The lowest ¹P° level of Be²⁺, with all forces screened at κ = 0.3

Two electrons move in continuous space around a fixed nucleus of charge 4. In atomic units,
H = p₁²/2 + p₂²/2 − 4exp(−0.3r₁)/r₁ − 4exp(−0.3r₂)/r₂ + exp(−0.3r₁₂)/r₁₂.
The ¹P° sector has L = 1, odd parity and symmetry in the positions of 1 and 2. Its continuum starts at E∞, the screened 1s energy of Be³⁺. Enclose its lowest level E₁, relative to the binding energy B₁ = E∞ − E₁, taking the bound on E₂ from a homotopy.

Bounds and the final range are rounded outwards (lower ends down, upper ends up), but Ritz values along the path to the nearest. Gaps, shortfalls and margins come from the printed numbers, unless stated otherwise.

The start. Dropping exp(−0.3r₁₂)/r₁₂ leaves H(0), two electrons in −4exp(−0.3r)/r. Counting nodes in interval arithmetic gives −6.86443043 ≤ E∞ ≤ −6.86443042. Every other orbital lies above −1.1, and twice that exceeds E∞, so below E∞ one electron stays in 1s. Screening raises a level by between 0 and 1.2:
orbital | Coulomb | screened ≥ | Coulomb + 1.2
2p | −2.000000 | −0.999747 | −0.800000
3p | −0.888889 | −0.126862 | 0.311111
There is no 4p level below −0.01.
Adding E∞, the lowest ¹P° levels of H(0) are at least −7.8642 (1s2p), −6.9913 (1s3p) and −6.8745 (all the rest).

The homotopy. H(t) = H(0) + t exp(−0.3r₁₂)/r₁₂ increases with t, so a lower bound on a level holds for all later t. Each step picks a t at which level j is still under the known bound ρ on level j + 1, and bounds level j by Temple's inequality, Eⱼ ≥ ⟨H⟩ − σ²/(ρ − ⟨H⟩), for a function of 120 terms with variance σ². It starts from H(0)'s level 3, and rounds each bound down:
t | known | ⟨H(t)⟩ | σ² | new
0.985 | E₃ ≥ −6.8745 | −6.87824 | 1.38e-5 | E₂ ≥ −6.882
So the index falls from 3 to 2, and that level's Ritz value at t = 1 is −6.8773.

The lowest Ritz values along the path, in the homotopy's space of 120 terms:
t | E₁ | E₂
0 | −7.8641 | −6.9913
0.25 | −7.6884 | −6.9523
0.5 | −7.5313 | −6.9204
0.75 | −7.3923 | −6.8955
1 | −7.2707 | −6.8773

Temple and Lehmann. Take the bound on E₂ as ρ = −6.882. No level lies between E₁ and ρ, so (H − E₁)(H + 6.882) ≥ 0. Any ψ with ⟨H⟩ < −6.882 and variance σ² then gives E₁ ≥ ⟨H⟩ − σ²/(−6.882 − ⟨H⟩). Temple's bound uses the lowest Rayleigh–Ritz function, and Lehmann's the function that maximizes the right-hand side, among
ψ = [w₂P(Ω) + w₁P(Ω − 2)] exp(−4r₁ − 2r₂) + w₂P(Ω − 2) exp(−6r₁ − 6r₂) + (1 ↔ 2),
where wⱼ = xⱼ + iyⱼ, and each P(n) is any polynomial of degree n in r₁, r₂, r₁₂ (absent for n < 0). The table gives the Ritz upper bound, that function's variance, the two lower bounds, and the gap from Lehmann to Ritz.
Ω | terms | Ritz | σ² | Temple | Lehmann | gap/B₁ | seconds
0 | 1 | −7.07 | 0.763 | −11.2 | −11.2 | 10 | 0.03
1 | 4 | −7.24 | 0.137 | −7.63 | −7.54 | 0.74 | 0.06
2 | 12 | −7.2673 | 0.0350 | −7.359 | −7.297 | 0.073 | 0.3
3 | 28 | −7.2703 | 0.00629 | −7.287 | −7.2745 | 0.010 | 0.4
4 | 55 | −7.27068 | 8.79e-4 | −7.2730 | −7.27122 | 0.0013 | 0.8
5 | 96 | −7.270713 | 1.02e-4 | −7.27098 | −7.270774 | 1.5e-4 | 2
6 | 154 | −7.2707167 | 1.04e-5 | −7.270744 | −7.2707223 | 1.4e-5 | 4
At Ω = 2, by the unrounded values, Lehmann gives up about 0.0024 in ⟨H⟩ to cut σ² from 0.0350 to 0.0120. Interval arithmetic certifies −7.2707223 ≤ E₁ ≤ −7.2707167, and the upper bound gives the scale B₁ ≈ 0.4063.

A certificate of 8 terms:
ψ = (1 + 0.48r₂ + 0.39r₁₂ − 0.22r₁r₂ + 0.23r₁r₁₂ − 0.18r₁₂² + 0.18r₂³ + 0.029r₁₂³) w₂ exp(−4r₁ − 2r₂) + (1 ↔ 2)
has ⟨H⟩ ≈ −7.2693 and σ² ≈ 0.00734. Subtracting 0.00734/0.3873 gives E₁ ≥ −7.289, which is 0.045 B₁ short of the upper bound. Refitting without each term in turn, with unrounded coefficients, multiplies the shortfall by 23, 4.2, 4.8, 2.2, 2.3, 2.5, 7.1, 1.6.

Where the slack in E₁ is. By quadrature, each range of the larger distance holds these shares of the Ritz function's probability and variance:
max(r₁, r₂) | probability at Ω = 5 | σ² at Ω = 2 | σ² at Ω = 5
below 0.1 | < 0.1% | 2.4% | 16.8%
0.1 to 0.5 | 1.0% | 59.5% | 31.5%
0.5 to 2 | 61.0% | 28.7% | 34.5%
2 to 5 | 37.6% | 8.9% | 12.9%
above 5 | 0.4% | 0.5% | 4.3%

What the starting level buys:
start at t = 0 | steps in t | E₂ ≥ | margin over E₁'s upper bound, in B₁
E₂ ≥ −6.9913 | none | −6.9913 | 0.69
E₃ ≥ −6.8745 | 0.985 | −6.882 | 0.96

What follows. One unit of energy is about 27.211 eV, and the approximate values come from the lower ends. The last 2 columns show how far each lower bound falls short of the best upper one, divided by that level's scale.
k | Bₖ | ≈ Bₖ in eV | H(0) | Lehmann
1 | 0.4062862 to 0.4062919 | 11.1 | 1.5 | 1.4e-5
The second ¹P° level is bound by at most 0.018.